Weighted clusters for the mixed-spin (1, 1/2) Heisenberg model on the two-sublattice square-hexagon-dodecagon lattice, J = (1, 0.3, 0.2)

Spins 1 (A sites) and 1/2 (B sites) sit on the infinite square-hexagon-dodecagon lattice (4.6.12). Its 2D cell has twelve sites (A1 to A6, B1 to B6), and B5(0,1) is B5 shifted by (0,1) cells. Each cell's 18 bonds form three symmetry classes:
class 1, J₁ = 1: A1–B2, A2–B1, A3–B3, A4–B4, A5–B6, A6–B5 (making dimers)
class 2, J₂ = 0.3: A1–B1, A2–B2, A3–B5, A4–B6, A5–B4, A6–B3 (making dimers)
class 3, J₃ = 0.2: A1–B3, A2–B5(0,1), A3–B4, A4–B2, A5–B1(1,−1), A6–B6(−1,0) (making dimers)
H = Σ J Sᵢ·Sⱼ counts each bond once, with ħ = 1. Bound the ground-state energy per site, e.

Bounds are rounded outwards (lower ones down, upper ones up). Gaps and percentages come from the printed numbers.

Let c₁, c₂, c₃ be the means of ⟨S·S⟩ over each class. Then e = 0.5 c₁ + 0.15 c₂ + 0.1 c₃. Adding angular momenta shows c₁ ≥ −1 on a bond, c₁ + c₂ ≥ −3/2 on a two-arm star (B1, A1, A2) and c₁ + c₃ ≥ −3/2 on a two-arm star (B1, A2, A5(−1,1)). Multiplying by 0.25, 0.15 and 0.1 and summing gives e ≥ −0.6250.

Any state bounds e from above. These repeat a unit along the given cell vectors, perhaps with commuting or disjoint gates on top, so that interval arithmetic can evaluate them on the infinite lattice.
optimized unit | repeated by | e ≤
twelve unentangled spins | (1,0) (0,1) | −0.375 + 10⁻⁶
twelve spins with 18 commuting gates exp(−iθSᶻSᶻ), one a bond, in local axes | (1,0) (0,1) | −0.5423
two 12-site clusters | (1,0) (1,−2) | −0.5594
two 12-site clusters joined by six 3-site gates | (1,0) (1,−2) | −0.5610

For Anderson's cluster bound, spread one cell's total couplings, 6 for c₁, 1.8 for c₂ and 1.2 for c₃, over the matching terms in a cluster, to make an operator W. Averaged over its symmetry copies, ⟨W⟩ = 12e in the ground state, so e ≥ λ/12 for its lowest eigenvalue λ. The weights can be tuned, and other terms added with weights that cancel over equivalent places, since neither changes that average. These are six of 48 clusters tried with tuned weights, each the best trade-off of bound and simplicity in its size range, except IV, picked as a weaker contrast:
I, B1 with its three neighbours: B1, A2, A5(−1,1), A1
II, B1 with its three neighbours and two further sites: B1, A2, A5(−1,1), A1, B2, B6(−1,1)
III, a square with two of its four neighbours and two further sites: A1, B1, A2, B2, A4, A5(−1,1), B4, B6(−1,1)
IV, a hexagon with three of its six neighbours: A1, B2, A4, B4, A3, B3, B1, B5, B6
V, a square with two of its four neighbours and four further sites: A1, B1, A2, B2, A4, A5(−1,1), B4, B6(−1,1), A5, A4(−1,1)
VI, a square with its four neighbours and four further sites: A1, B1, A2, B2, A4, A5(−1,1), B3, B5(0,1), A3, A6(0,1), B4, B6(−1,1)

The table has certified lower bounds on e, with the number of free weights in brackets. The gap is from a row's best bound to the best trial state's energy, relative to that energy's magnitude, 0.5610.
cluster | sites | bonds by class | equal weights | tuned weights | added pair terms | added four-site terms | gap | seconds
I | 4 | 1+1+1 | −0.5727 | none free | none free | none free | 2.1% | <0.1
II | 6 | 3+2+1 | −0.5814 | −0.5665 (3) | none free | none free | 0.98% | <0.1
III | 8 | 4+2+2 | −0.5848 | −0.5654 (1) | none free | none free | 0.78% | 0.2
IV | 9 | 3+3+3 | −0.6568 | none free | none free | none free | 17% | <0.1
V | 10 | 4+4+2 | −0.5695 | −0.5648 (2) | −0.5645 (4) | none free | 0.62% | 2
VI | 12 | 6+2+6 | −0.5913 | −0.5651 (4) | −0.5629 (12) | not run | 0.34% | 20
On VI, tuned weights close 86% of the gap from −0.5913 and added pair terms 7.3%. The 8 sites of III beat the 9 of IV by 0.0914.

Number the sites of II from 1 to 6. Each row's terms share its weight evenly.
for | terms | equal weight | mean in a ground state of that W | tuned weight
c₁ | 1–2 | 2 | −0.833 | 5.1
c₁ | 3–6 | 2 | −0.990 | 0.4
c₁ | 4–5 | 2 | −0.918 | 0.5
c₂ | 1–4 | 0.9 | −0.494 | 1.9
c₂ | 2–5 | 0.9 | −0.506 | −0.1
c₃ | 1–3 | 1.2 | −0.497 | 1.2
Equal weights let c₁ be −0.990 on 3–6 but −0.833 on the equivalent 1–2. Tuning gives these two terms the weights 0.40 and 5.1, and both means become −0.931 in a mixture of the tuned W's lowest states. For total Sᶻ = 1/2, 3/2, 5/2, 7/2, 9/2, W's lowest levels are −6.7983, −6.7983, −6.2706, −5.6730, 4.5000. With these rounded weights, interval Cholesky factorization proves W ≥ −6.7984, so e ≥ −0.5666. The table's −0.5665 comes from a separate certificate, with the weights tuned to seven decimals.

The best lower bound is the table's entry for VI with added pair terms, whose certificate isn't printed. So −0.5629 ≤ e ≤ −0.5610. Quantum Monte Carlo on 768 sites at temperature 1/120 (after a run at 1/20 came out above the upper bound) gives an uncertified −0.5616 ± 0.0001.

Retuning cluster V, without added terms, at other values of J₂ gives these bounds, beside its uncertified means:
J₂ | e ≥ | c₁ | c₂ | c₃
−0.3 | −0.5718 | −0.96 | 0.39 | −0.32
−0.1 | −0.5356 | −0.98 | 0.32 | −0.32
0.1 | −0.5311 | −0.97 | −0.25 | −0.32
0.5 | −0.6135 | −0.88 | −0.55 | −0.36
0.7 | −0.6736 | −0.82 | −0.65 | −0.36
1.1 | −0.8169 | −0.71 | −0.77 | −0.34
Used as a trial state at another J₂, the original ground state has energy e + (0.5 c₂)(J₂ − 0.3), which can't be below that row's bound. Since e ≤ −0.5610, J₂ = 0.5 gives c₂ ≥ (−0.6135 + 0.5610)/0.1 ≥ −0.525 and J₂ = 0.1 gives c₂ ≤ (−0.5311 + 0.5610)/(−0.1) ≤ −0.299.